An infinite buckled honeycomb sheet of TlBi, with a cell of 8.9 bohr and model ions

The sheet has two axes of 8.9 bohr at 120°, and each cell holds Tl at (1/3, 2/3, 0.85) and Bi at (2/3, 1/3, −0.85), given as two fractions of those axes and a height z in bohr. The atoms are clamped model ions, with Z = 3, r_c = 1.15 for Tl, and Z = 5, r_c = 1.1 for Bi. They repel as point charges, and attract an electron by −Z[erf(2r/r_c + 2) + erf(2r/r_c − 2)]/2r. Electrons, N = 8 per cell, move in all of three-dimensional space with kinetic energy p²/2 and repulsion 1/r (atomic units). Bound the ground-state energy per cell, e, in the limit of large periodic supercells. Then do the same for a second geometry (checkerboard sheet), with N = 8. That sheet has two perpendicular axes of 7.9 bohr, and each cell holds Tl at (0, 0, 0) and Bi at (1/2, 1/2, 0), given as two fractions of those axes and a height z in bohr.

Bounds are rounded outwards (lower ones down, upper ones up). Gaps, percentages and bounds on energy differences come from the printed numbers.

From below. Replace the repulsion by erf(r/s)/r with s = 2.1, which is smaller and has a positive Fourier transform. Its energy then lies above its tangent at any reference charge (Onsager). Neutralize each ion by Gaussian clouds ∝ exp(−r²/w²), with the charges Tl 3 (w = 2.6); Bi 5 (w = 2.1). The electrons become independent, and a cloud of charge q adds q erf(r/√(w² + s²))/r to its ion's potential, which makes it short-ranged:

r | 0.6 | 1 | 3 | 4 | 6
Tl | 0.56 | −0.085 | −0.20 | −0.068 | −0.0056
Bi | 1.0 | −0.16 | −0.26 | −0.071 | −0.0036

The constants per cell are −N/(s√π) = −2.149 for the electrons' self-energy, −5.077 for the clouds', and 0.451 from the leftover repulsions Σqq′ erfc(d/√(w² + w′² + s²))/d between sites at distance d. They come from these pairs, at unrounded d:

pair | d | number per cell | energy
Tl–Bi | 5.412 | 3 | 0.436
Tl–Tl | 8.900 | 3 | 0.009
Bi–Bi | 8.900 | 3 | 0.005
others | – | – | 0.0008

Neumann walls can only lower the levels, so cut space at a centred slab of thickness 14. Outside it the potential exceeds −0.0047, so nothing there lies below the Fermi level, −0.142. Each screened ion's potential is negative from the walls on, so adding its mirror images lowers the potential inside and makes it periodic. Those bands are certified with 1454 cosine and plane waves, where a Schur complement for the others costs 0.0023, and on 100 k-points, where concavity in k costs 0.0089. With both allowances they sum to at least −2.137, and the occupied ones, with all but the farthest waves' part of that complement, are:

band | near k = 0 | sampled range | electrons | energy
1 | −0.457 | −0.457 to −0.428 | 2 | −0.878
2 | −0.200 | −0.298 to −0.200 | 2 | −0.546
3 | −0.168 | −0.221 to −0.168 | 2 | −0.390
4 | −0.168 | −0.172 to −0.142 | 2 | −0.313
The energies total −2.127. Concavity, the farthest waves and rounding take off another 0.010.

From above. Take Bloch orbitals that vanish on the walls (1345 waves, periodic parts frozen around each of 25 k-points). Confining the electric field to the slab can only raise its energy (Thomson), which bounds the electrostatics by an Ewald sum over mirror images, whose cores only repel. The freezing damps exchange at separation r by no more than a factor 1 − (r/21)², and what lies beyond is negative and dropped.

trial state | kinetic | ions and Hartree ≤ | exchange ≤ | e ≤ | time
unpolarized | 2.199 | −7.661 | −1.731 | −7.19 | 8 s

The lower bound depends on the clouds as follows, each with its own s. The sums list the three constants in the order above, and gaps are relative to the trial state's exchange energy.

clouds | s | constants + bands | e ≥ | gap to −7.19, over 1.731 | time
points (w = 0) | 2.9 | −1.556 − 6.615 + 0.069 − 1.611 | −9.72 | 146% | 15 s
Tl 3 (w = 2.6); Bi 5 (w = 2.1) | 2.1 | −2.149 − 5.077 + 0.451 − 2.137 | −8.92 | 100% | 11 s

At fixed clouds, s trades two losses, measured here in the best trial state: the dropped repulsion erfc(r/s)/r, mirror images included, and the energy of the density's fluctuations about its mean.

s | dropped repulsion | fluctuations | constants + bands | e ≥
0.95 | 0.156 | 3.15 | −4.751 − 5.861 + 0.233 − 0.454 | −10.84
1.5 | 0.393 | 1.56 | −3.009 − 5.518 + 0.311 − 1.010 | −9.23
2.1 | 0.770 | 0.873 | −2.149 − 5.077 + 0.451 − 2.137 | −8.92
2.6 | 1.17 | 0.587 | −1.736 − 4.701 + 0.618 − 3.282 | −9.11
3.2 | 1.72 | 0.393 | −1.410 − 4.272 + 0.885 − 4.784 | −9.59

The walls can also be moved in. The spreads are the electrons' uncertified rms z.

slab | potential outside ≥ | e ≥ (Neumann) | spread | e ≤ (Dirichlet) | spread
9 | −0.13 | −9.01 | 1.79 | −7.06 | 1.62
12 | −0.019 | −8.92 | 1.74 | −7.18 | 1.77
14 | −0.0047 | −8.92 | 1.72 | −7.19 | 1.81

So −8.92 ≤ e ≤ −7.19, a gap of 0.216 per electron. Per cell it is 100% of the trial exchange energy and 24% of the upper bound's size. Narrowing the slab to 9 costs 0.09 below and 0.13 above. At s = 2.1 the two losses make up 44.5% and 50.5% of the gap, and the band sum's allowances 0.6%, which leaves 4.4% for the rest.

The second sheet. With s = 2 and the clouds Tl 3 (w = 2.6); Bi 5 (w = 2.1), the pair terms include 0.457 from 4 Tl–Bi at 5.586, 0.017 from 2 Tl–Tl at 7.900 and 0.011 from 2 Bi–Bi at 7.900. In a slab of 12, the floor outside is −0.0078 and the bands fill to −0.113:

band | parity | near k = 0 | sampled range | electrons | energy
1 | even in z | −0.447 | −0.447 to −0.385 | 2 | −0.835
2 | even in z | −0.178 | −0.308 to −0.178 | 2 | −0.526
3 | even in z | −0.158 | −0.240 to −0.123 | 2 | −0.351
4 | even in z | −0.112 | −0.222 to −0.033 | 0.52 | −0.081
5 | odd in z | −0.158 | −0.158 to −0.093 | 1.48 | −0.198
The energies total −1.991. Concavity, the farthest waves and rounding take off another 0.016.

trial state | kinetic | ions and Hartree ≤ | exchange ≤ | e ≤ | time
unpolarized | 2.239 | −7.668 | −1.716 | −7.14 | 5 s

clouds | s | constants + bands | e ≥ | gap to −7.14, over 1.716 | time
points (w = 0) | 2.9 | −1.556 − 6.615 + 0.070 − 1.659 | −9.76 | 153% | 1 s
Tl 3 (w = 2.6); Bi 5 (w = 2.1) | 2 | −2.257 − 5.152 + 0.485 − 2.007 | −8.94 | 105% | 1 s

s | dropped repulsion | fluctuations | constants + bands | e ≥
0.9 | 0.143 | 3.42 | −5.015 − 5.887 + 0.251 − 0.452 | −11.11
1.4 | 0.354 | 1.77 | −3.224 − 5.586 + 0.329 − 0.907 | −9.39
2 | 0.738 | 0.971 | −2.257 − 5.152 + 0.485 − 2.007 | −8.94
2.5 | 1.16 | 0.651 | −1.805 − 4.775 + 0.681 − 3.182 | −9.09
3 | 1.66 | 0.464 | −1.505 − 4.411 + 0.941 − 4.501 | −9.48

slab | potential outside ≥ | e ≥ (Neumann) | spread | e ≤ (Dirichlet) | spread
7 | −0.24 | −9.36 | some at the floor | −6.82 | 1.27
10 | −0.034 | −8.95 | 1.59 | −7.11 | 1.54
12 | −0.0078 | −8.94 | 1.58 | −7.14 | 1.60

So −8.94 ≤ e ≤ −7.14, a gap of 0.225 per electron. Per formula unit, the second energy minus the first lies between −1.75 and 1.78, though the upper bounds alone differ by 0.05.